Testing a trial state with one node for a Morse-like well

(a) A particle on the line has H = −d²/dx² + V with V = (1/2)e^(−3x) + (1/4)e^(−2x) − 10e^(−x) (ħ²/2m = 1). E₀ < E₁ < … are its levels. Put y = e^(−x) > 0, so that y′ = −y and V = y³/2 + y²/4 − 10y. The state ψ = (y − 7/4)φ with φ = y⁴ e^(−2y) has as many nodes as the eigenfunction of E₁, and mean energy C. Prove or refute the claim E₁ ≤ C.
(b) As in (a), with V = (1/2)e^(−3x) + 2e^(−2x) − 10e^(−x) (which becomes y³/2 + 2y² − 10y), ψ = (y − 7/6)φ and φ = y⁴ e^(−3y).
(c) As in (a), with V = (1/2)e^(−3x) + 4e^(−2x) − 10e^(−x) (which becomes y³/2 + 4y² − 10y), ψ = (y − 2/3)φ and φ = y² e^(−3y).

Bounds are rounded outwards (lower ones down, upper ones up), and C is rounded towards E₁. Gaps and percentages come from the rounded numbers as printed.

(a) The variational principle covers the trial state only if it is orthogonal to the exact lowest state. Here ψ′/φ = 2y² − 17y/2 + 7. Averaging over the normalized φ², ⟨yⁿ⁺¹⟩/⟨yⁿ⟩ = (n + 8)/4, so ⟨y⟩ = 2, ⟨y²⟩ = 9/2, ⟨y³⟩ = 45/4, ⟨y⁴⟩ = 495/16 and ⟨y⁵⟩ = 1485/16. Then
  norm = ⟨y² − 7y/2 + 49/16⟩ = 9/2 − 7 + 49/16 = 9/16
  kinetic = ⟨4y⁴ − 34y³ + 401y²/4 − 119y + 49⟩ = 495/4 − 765/2 + 3609/8 − 238 + 49 = 27/8
  potential = ⟨y⁵/2 − 3y⁴/2 − 299y³/32 + 2289y²/64 − 245y/8⟩ = 1485/32 − 1485/32 − 13455/128 + 20601/128 − 245/4 = −347/64
so C = (27/8 − 347/64)/(9/16) = −131/36 > −3.64.

The Morse potential V₀ = 64y²/25 − 312y/25 has levels eₙ = −(17/5 − n)² for n < 17/5, and a continuum from 0. Since
  V − V₀ + 12/25 = y³/2 − 231y²/100 + 62y/25 + 12/25 = (y − 12/5)²(y/2 + 1/12) + y²/150 ≥ 0
min–max gives E₁ ≥ −144/25 − 12/25 = −156/25.

A second Ritz value is always an upper bound. Take φ = y³ e^(−2y) and the orthogonal χ = (y − 3/2)φ. Matrix elements are taken as (g, Hh) = ∫(g′h′ + Vgh). Averaging over the normalized φ², ⟨yⁿ⁺¹⟩/⟨yⁿ⟩ = (n + 6)/4, so ⟨y⟩ = 3/2, ⟨y²⟩ = 21/8, ⟨y³⟩ = 21/4, ⟨y⁴⟩ = 189/16 and ⟨y⁵⟩ = 945/32. Then
  (φ, Hφ) = ⟨y³/2 + 17y²/4 − 22y + 9⟩ = 21/8 + 357/32 − 33 + 9 = −327/32
  (φ, Hχ) = ⟨y⁴/2 + 7y³/2 − 243y²/8 + 45y − 27/2⟩ = 189/32 + 147/8 − 5103/64 + 135/2 − 27/2 = −93/64
  (χ, Hχ) = ⟨y⁵/2 + 11y⁴/4 − 301y³/8 + 1561y²/16 − 171y/2 + 81/4⟩ = 945/64 + 2079/64 − 6321/32 + 32781/128 − 513/4 + 81/4 = −279/128
  ‖χ‖² = ⟨y² − 3y + 9/4⟩ = 21/8 − 9/2 + 9/4 = 3/8
The Ritz values solve (E + 327/32)(E + 93/16) = 2883/512, so E₀ ≤ −513/64 − √((141/64)² + 2883/512) < −11.25 and E₁ ≤ −513/64 + √((141/64)² + 2883/512) < −4.77. That is less than C, so the claim is true here.

So −6.24 ≤ E₁ ≤ −4.77, a gap of 23% of the spacing E₁ − E₀ (6.41). Numerically (uncertified) E₁ ≈ −4.862. On the same scale the lower bound misses it by 21%, and the upper by 1.4%.

(b) Here ψ′/φ = 3y² − 17y/2 + 14/3. Averaging over the normalized φ², ⟨yⁿ⁺¹⟩/⟨yⁿ⟩ = (n + 8)/6, so ⟨y⟩ = 4/3, ⟨y²⟩ = 2, ⟨y³⟩ = 10/3, ⟨y⁴⟩ = 55/9 and ⟨y⁵⟩ = 110/9. Then
  norm = ⟨y² − 7y/3 + 49/36⟩ = 2 − 28/9 + 49/36 = 1/4
  kinetic = ⟨9y⁴ − 51y³ + 401y²/4 − 238y/3 + 196/9⟩ = 55 − 170 + 401/2 − 952/9 + 196/9 = 3/2
  potential = ⟨y⁵/2 + 5y⁴/6 − 1007y³/72 + 469y²/18 − 245y/18⟩ = 55/9 + 275/54 − 5035/108 + 469/9 − 490/27 = −157/108
so C = (3/2 − 157/108)/(1/4) = 5/27 > 0.185.

The Morse potential V₀ = 361y²/100 − 1691y/150 has levels eₙ = −(37/15 − n)² for n < 37/15, and a continuum from 0. Since
  V − V₀ + 1/25 = y³/2 − 161y²/100 + 191y/150 + 1/25 = (y − 13/8)²(y/2 + 3/200) + 17y/9600 + 1/2560 ≥ 0
min–max gives E₁ ≥ −484/225 − 1/25 = −493/225.

Take φ = y^(3/2) e^(−2y) and the orthogonal χ = (y − 3/4)φ. Averaging over the normalized φ², ⟨yⁿ⁺¹⟩/⟨yⁿ⟩ = (n + 3)/4, so ⟨y⟩ = 3/4, ⟨y²⟩ = 3/4, ⟨y³⟩ = 15/16, ⟨y⁴⟩ = 45/32 and ⟨y⁵⟩ = 315/128. Then
  (φ, Hφ) = ⟨y³/2 + 6y² − 16y + 9/4⟩ = 15/32 + 9/2 − 12 + 9/4 = −153/32
  (φ, Hχ) = ⟨y⁴/2 + 45y³/8 − 45y²/2 + 63y/4 − 27/16⟩ = 45/64 + 675/128 − 135/8 + 189/16 − 27/16 = −99/128
  (χ, Hχ) = ⟨y⁵/2 + 21y⁴/4 − 919y³/32 + 293y²/8 − 117y/8 + 81/64⟩ = 315/256 + 945/128 − 13785/512 + 879/32 − 351/32 + 81/64 = −279/512
  ‖χ‖² = ⟨y² − 3y/2 + 9/16⟩ = 3/4 − 9/8 + 9/16 = 3/16
The Ritz values solve (E + 153/32)(E + 93/32) = 3267/1024, so E₀ ≤ −123/32 − √((15/16)² + 3267/1024) < −5.861 and E₁ ≤ −123/32 + √((15/16)² + 3267/1024) < −1.826. That is less than C, so the claim is true here.

So −2.192 ≤ E₁ ≤ −1.826, a gap of 9.1% of the spacing E₁ − E₀ (4.03). Numerically (uncertified) E₁ ≈ −1.8367. On the same scale the lower bound misses it by 8.8%, and the upper by 0.27%.

(c) Here ψ′/φ = 3y² − 5y + 4/3. Averaging over the normalized φ², ⟨yⁿ⁺¹⟩/⟨yⁿ⟩ = (n + 4)/6, so ⟨y⟩ = 2/3, ⟨y²⟩ = 5/9, ⟨y³⟩ = 5/9, ⟨y⁴⟩ = 35/54 and ⟨y⁵⟩ = 70/81. Then
  norm = ⟨y² − 4y/3 + 4/9⟩ = 5/9 − 8/9 + 4/9 = 1/9
  kinetic = ⟨9y⁴ − 30y³ + 33y² − 40y/3 + 16/9⟩ = 35/6 − 50/3 + 55/3 − 80/9 + 16/9 = 7/18
  potential = ⟨y⁵/2 + 10y⁴/3 − 136y³/9 + 136y²/9 − 40y/9⟩ = 35/81 + 175/81 − 680/81 + 680/81 − 80/27 = −10/27
so C = (7/18 − 10/27)/(1/9) = 1/6 > 0.1666.

The Morse potential V₀ = 81y²/16 − 423y/40 has levels eₙ = −(37/20 − n)² for n < 37/20, and a continuum from 0. Since
  V − V₀ = y³/2 − 17y²/16 + 23y/40 = (1/2)y(y − 17/16)² + 27y/2560 ≥ 0
min–max gives E₁ ≥ −289/400.

Take φ = y^(5/6) e^(−7y/3) and the orthogonal χ = (y − 5/14)φ. Averaging over the normalized φ², ⟨yⁿ⁺¹⟩/⟨yⁿ⟩ = (3n + 5)/14, so ⟨y⟩ = 5/14, ⟨y²⟩ = 10/49, ⟨y³⟩ = 55/343, ⟨y⁴⟩ = 55/343 and ⟨y⁵⟩ = 935/4802. Then
  (φ, Hφ) = ⟨y³/2 + 85y²/9 − 125y/9 + 25/36⟩ = 55/686 + 850/441 − 625/126 + 25/36 = −9295/4116
  (φ, Hχ) = ⟨y⁴/2 + 2335y³/252 − 823y²/42 + 545y/84 − 125/504⟩ = 55/686 + 128425/86436 − 4115/1029 + 2725/1176 − 125/504 = −3495/9604
  (χ, Hχ) = ⟨y⁵/2 + 1145y⁴/126 − 89039y³/3528 + 1583y²/98 − 2525y/882 + 625/7056⟩ = 935/9604 + 62975/43218 − 4897145/1210104 + 7915/2401 − 12625/12348 + 625/7056 = −34875/268912
  ‖χ‖² = ⟨y² − 5y/7 + 25/196⟩ = 10/49 − 25/98 + 25/196 = 15/196
The Ritz values solve (E + 9295/4116)(E + 2325/1372) = 814335/470596, so E₀ ≤ −8135/4116 − √((290/1029)² + 814335/470596) < −3.3217 and E₁ ≤ −8135/4116 + √((290/1029)² + 814335/470596) < −0.6311. That is less than C, so the claim is true here.

So −0.7225 ≤ E₁ ≤ −0.6311, a gap of 3.4% of the spacing E₁ − E₀ (2.69). Numerically (uncertified) E₁ ≈ −0.63227. On the same scale the lower bound misses it by 3.4%, and the upper by 0.043%.